Bounds on the charge gap of as-indacene in the Pariser–Parr–Pople model

The molecule is C₁₂H₈, with the SMILES C1=CC2=CC=C3C=CC=C3C2=C1. Its 12 carbons, numbered in that order, have one π orbital each, and the 14 bonds are 1–2–…–12, 1–12, 3–11 and 6–10. The Hamiltonian is H = −Σ tᵢⱼhᵢⱼ + U Σ nᵢ↑nᵢ↓ + Σ Vᵢⱼ(nᵢ − 1)(nⱼ − 1), where hᵢⱼ = Σσ (c†ᵢσ cⱼσ + h.c.) hops along a bond. The hopping tᵢⱼ is 2.2 eV on 3–11 and 6–10, and 2.4 eV on the other bonds, with U = 11.26 eV. The geometry is idealized as flat, with bonds of 1.4 Å and regular rings. The last sum has each pair of atoms once. At r Å apart, Vᵢⱼ is Ohno's form U/√(1 + (Ur/14.4)²) rounded to 0.01 eV, which at the shortest distances gives 7.59 eV at 1.40 Å, 5.54 eV at 2.265 Å and 5.25 eV at 2.425 Å.

E(N) is the lowest energy of this finite lattice model with N π electrons and any spin. We bound Δ = E(13) + E(11) − 2E(12), the model's ionization energy less its electron affinity.

Bounds are rounded outwards (lower ones down, upper ones up). Differences and percentages come from the printed numbers.

The Hückel levels are −5.7900, −4.5906, −3.4330, −2.4000, −1.9940, −0.6916, −0.5465, 2.4000, 3.3130, 4.0565, 4.2476 and 5.4286 eV, so 12 free electrons close a shell below a gap of 0.1451 eV. Atom by atom, the frontier orbitals are (0.26, 0.40, −0.15, −0.12, 0.12, 0.15, −0.40, −0.26, 0.32, 0.36, −0.36, −0.32) at −0.6916 eV and (0.21, −0.31, −0.28, 0.37, 0.37, −0.28, −0.31, 0.21, 0.36, −0.13, −0.13, 0.36) at −0.5465 eV. The interaction alone is least for occupations such as 111111111110, 111111111111 and 211111111111, with 11, 12 and 13 electrons.

energy | N = 11 | N = 12 | N = 13 | second difference
free electrons | −37.1068 | −37.7984 | −38.3449 | 0.1451
least interaction energy | 0 | 0 | 11.26 | 11.26
best determinant found (upper bounds) | −27.556 | −25.532 | −17.707 | 5.801
Lanczos vector (upper bounds) | −29.237 | −27.164 | −19.172 | 5.919

The Lanczos vectors have spins 1/2, 0 and 1/2. To prove Δ > 0, lower bounds on E(11) and E(13) must add up to more than 2×(−27.164) = −54.328 eV. For each N we minimize ⟨H⟩ over moments for which ⟨A†B⟩ is a positive semidefinite matrix and ⟨A†(Σnᵢ − N)⟩ = 0, averaging over the symmetry (1↔8, 2↔7, 3↔6, 4↔5, 9↔12, 10↔11), and verify the dual solution in interval arithmetic. For N = 11 and 13 every multiplet has a member with total Sᶻ = ½, so that is fixed too. Rung 0 draws A and B from 1, cᵢσ, nᵢ, nᵢ↑nᵢ↓, cᵢ↑cᵢ↓ and the spins Sᵢ, and each later rung adds a family, all together with adjoints, spin-rotated images and i ↔ j.

rung | added | most moments | seconds | E(11) ≥ | E(12) ≥ | E(13) ≥ | Δ ≥ | Δ ≤
0 | – | 468 | 1.7 | −39.060 | −37.621 | −29.028 | −13.760 | 26.833
1 | nᵢ↓cᵢ↑ on the 12 atoms | 672 | 2.4 | −35.311 | −33.144 | −24.990 | −5.973 | 17.879
2 | c†ᵢσ cⱼσ′ and cᵢσ cⱼσ′ on the 14 bonds | 2126 | 31 | −32.600 | −30.487 | −21.932 | −0.204 | 12.565
3 | Sᶻᵢcⱼ↑ + S⁻ᵢcⱼ↓ on the 14 bonds | 2982 | 52 | −31.886 | −29.633 | −21.418 | 1.024 | 10.857
4 | nᵢcⱼ↑ on the 14 bonds | 4446 | 153 | −31.303 | −29.114 | −20.888 | 2.137 | 9.819

Rung 3 is the first to prove Δ > 0. By the last, 12 electrons are favoured over both 11 and 13 for every chemical potential between −27.164 + 31.303 = 4.139 and −20.888 + 27.164 = 6.276 eV. From rung 3 on, the interaction provably widens the free gap of 0.1451 eV. The last brackets on the three energies are 2.066, 1.950 and 1.716 eV wide, which makes that on Δ 7.682 eV wide, or 130% of the trial states' |Δ|.

Rung 3 gives these bounds when it is told less about the sector.

rung 3 with | E(11) ≥ | E(12) ≥ | E(13) ≥ | Δ ≥ | Δ ≤
no condition on Sᶻ | −32.035 | −29.633 | −21.724 | 0.569 | 10.857
only ⟨Σnᵢ⟩ = N | −32.035 | −29.633 | −21.724 | 0.569 | 10.857

These are some of the last rung's uncertified moments, with the symmetry-averaged trial states' in brackets.

moment | N = 11 | N = 12 | N = 13
⟨n₁⟩ | 0.915 (0.962) | 1.005 (1.022) | 1.101 (1.109)
⟨n₂⟩ | 0.871 (0.864) | 1.005 (1.005) | 1.130 (1.112)
⟨n₃⟩ | 0.984 (0.994) | 1.010 (0.997) | 1.051 (1.087)
⟨n₄⟩ | 0.878 (0.852) | 0.977 (0.974) | 1.069 (1.071)
⟨n₉⟩ | 0.886 (0.832) | 1.005 (0.986) | 1.120 (1.116)
⟨n₁₀⟩ | 0.965 (0.996) | 0.998 (1.016) | 1.030 (1.005)
Σ⟨nᵢ↑nᵢ↓⟩ | 1.721 (1.958) | 2.171 (2.229) | 2.795 (2.979)